A donor with three different masses

The masses along x, y and z are 1, 5/3 and 10. In effective atomic units H = ½p_x² + 0.3p_y² + 0.05p_z² − 1/r. Enclose E, the lowest level with odd parity under x → −x, odd parity under y → −y and even parity under z → −z, in the 3D continuum.

Bounds are rounded outwards (lower ones down, upper ones up). Gaps and percentages come from the printed numbers.

Lowering every inverse mass to 0.1 leaves a Coulomb level with n = 3, so E ≥ −1/(2·0.1·3²) ≥ −0.55556. The kinetic energy contains 0.05(p_x² + p_y² + p_z²), 0.25(p_x² + p_y²) and 0.2p_x². Each can take part of the charge, as a Coulomb problem in 3, 2 and 1 dimensions with n ≥ 3, 5/2 and 1. Shares in the ratio 0.9 : 3.125 : 0.4 give E ≥ −1/8.85 ≥ −0.11300. From above, the trial function r² e^(−λr) with nℓ, abs(m) = 3d, 2 has ⟨H⟩ = 0.35λ² − (1/3)λ, and λ = 0.48 gives E ≤ −0.07936.

To prove E ≥ ε, show that H − ε has no negative eigenvalue. For a share t of the kinetic energy, write H − ε = [t(p² + λ²)/2 − 1/r] + W. The bracket is diagonal in the Sturmians, which are Coulomb functions with the common exponent λ and ⟨1/r⟩ = 1. Its entries are tλn − 1, with n = radial nodes + ℓ + 1, so only the first few are negative. W is a sum of squares ‖Xψ‖². Projecting each Xψ on a few Sturmians can only lower it, and leaves a finite matrix (Bazley–Fox).

Take t = 0.1, λ = 1.7 and ε = −0.14451, so that W = 0.45p_x² + 0.25p_y² + 0.00001. Drop the last term, which is positive. Let c₁ to c₅ be ψ's coefficients on (nℓ, abs(m)) = (3d, 2), (4d, 2), (5d, 2), (5g, 4), (5g, 2). The bracket is nonnegative on all others, and on these it gives
  −0.49c₁² − 0.32c₂² − 0.15c₃² − 0.15c₄² − 0.15c₅².
Projected on n ≤ 4, the term in p_x² adds
  0.9180(c₁ + (√6/12)c₂ − (√21/42)c₃ − (5/8)c₄ + (5√7/56)c₅)²
  + 0.5738(c₂ + (√14/7)c₃ + (√6/12)c₄ − (√42/84)c₅)²
  + 0.3825(c₃)²
  + 0.3825(c₄)²
  + 0.3825(c₅)².
The term in p_y² adds
  0.5100(c₁ + (√6/12)c₂ − (√21/42)c₃ + (5/8)c₄ + (5√7/56)c₅)²
  + 0.3188(c₂ + (√14/7)c₃ − (√6/12)c₄ − (√42/84)c₅)²
  + 0.2125(c₃)²
  + 0.2125(c₄)²
  + 0.2125(c₅)².
The sum has the diagonal 0.938, 0.632, 0.717, 1.04, 0.530. Eliminating c₅ down to c₁ gives the pivots 0.530, 1.03, 0.705, 0.351, 0.307. With no negative pivots, E ≥ −0.14451.

Now every square is projected on n ≤ N + 1 and ℓ ≤ max ℓ + 1. The upper bound is Rayleigh–Ritz's on n ≤ N, with its own λ, and both are checked in interval arithmetic.
N | max ℓ | functions | λ | t | lower | upper | gap/binding | seconds, given λ
3 | 2 | 1 | 1.7 | 0.099 | −0.144 | −0.0791 | 0.74 | 0.08
4 | 3 | 2 | 1.5 | 0.099 | −0.115 | −0.0793 | 0.41 | 0.08
5 | 4 | 5 | 1.3 | 0.099 | −0.102 | −0.0854 | 0.19 | 0.07
7 | 6 | 14 | 1.3 | 0.099 | −0.0906 | −0.08677 | 0.044 | 0.08
9 | 8 | 30 | 1 | 0.099 | −0.08741 | −0.087112 | 0.0034 | 0.09
12 | 11 | 70 | 1 | 0.099 | −0.087221 | −0.087187 | 3.9e-4 | 0.1
16 | 12 | 154 | 1.2 | 0.099 | −0.0872092 | −0.0872036 | 6.4e-5 | 0.2
22 | 14 | 336 | 1.5 | 0.077 | −0.08720704 | −0.08720609 | 1.1e-5 | 0.4
30 | 17 | 672 | 1.2 | 0.099 | −0.08720672 | −0.08720655 | 1.9e-6 | 2
The binding energy obeys 0.08720655 ≤ −E ≤ 0.08720672, and relative gaps use its lower end. The earlier lower bounds fall short of the best upper one by 537% (heaviest mass), 30% (split charge) and 66% (the worked projection).

At N = 16 and ε = −0.0872092, W = 0.4505p_x² + 0.2505p_y² + 0.0005p_z² + 0.0159292. Without the term in p_x², the bound is −0.23; without p_y², the bound is −0.161; without p_z², the bound is −0.087268.

Keeping only the lowest angular momenta, at N = 16 and the same λ, with t searched afresh:
max ℓ | its weight in ψ at N = 30 (uncertified) | lower | upper
2 | 0.8505 | none found | −0.0793
4 | 0.1264 | −0.0934 | −0.0855
6 | 0.0194 | −0.08781 | −0.08684
8 | 0.0031 | −0.087291 | −0.087130
10 | 4.9e-4 | −0.087221 | −0.087191

The best Ritz function's moments (uncertified), with the first trial's in brackets, are ⟨1/r⟩ ≈ 0.174 (0.160), ⟨x²⟩ ≈ 29.2 (26.0), ⟨y²⟩ ≈ 21.0 (26.0), ⟨z²⟩ ≈ 2.30 (8.68), ⟨p_x²⟩ ≈ 0.0894 (0.0987), ⟨p_y²⟩ ≈ 0.122 (0.0987) and ⟨p_z²⟩ ≈ 0.117 (0.0329).

Other levels, bounded the same way:
sector | level | lower | upper | level − E ≥ | ≤
even in x, even in y, even in z | 1 | −1.12129 | −1.12107 | −1.03409 | −1.03386
even in x, even in y, odd in z | 1 | −0.456669 | −0.456637 | −0.369463 | −0.369430
even in x, odd in y, even in z | 1 | −0.243250 | −0.243234 | −0.156044 | −0.156027

The sector's lowest level of H + gp_z² is concave in g, and its slope is the mean ⟨p_z²⟩. So the chords between lower bounds at ±g and E ≤ −0.08720655 enclose that mean.
g | lower at g | lower at −g | mean ≥ | ≤
0.01 | −0.08611096 | −0.08846186 | 0.109 | 0.126
0.002 | −0.08697643 | −0.08744331 | 0.1150 | 0.1184
0.0002 | −0.08718342 | −0.08723009 | 0.1156 | 0.1177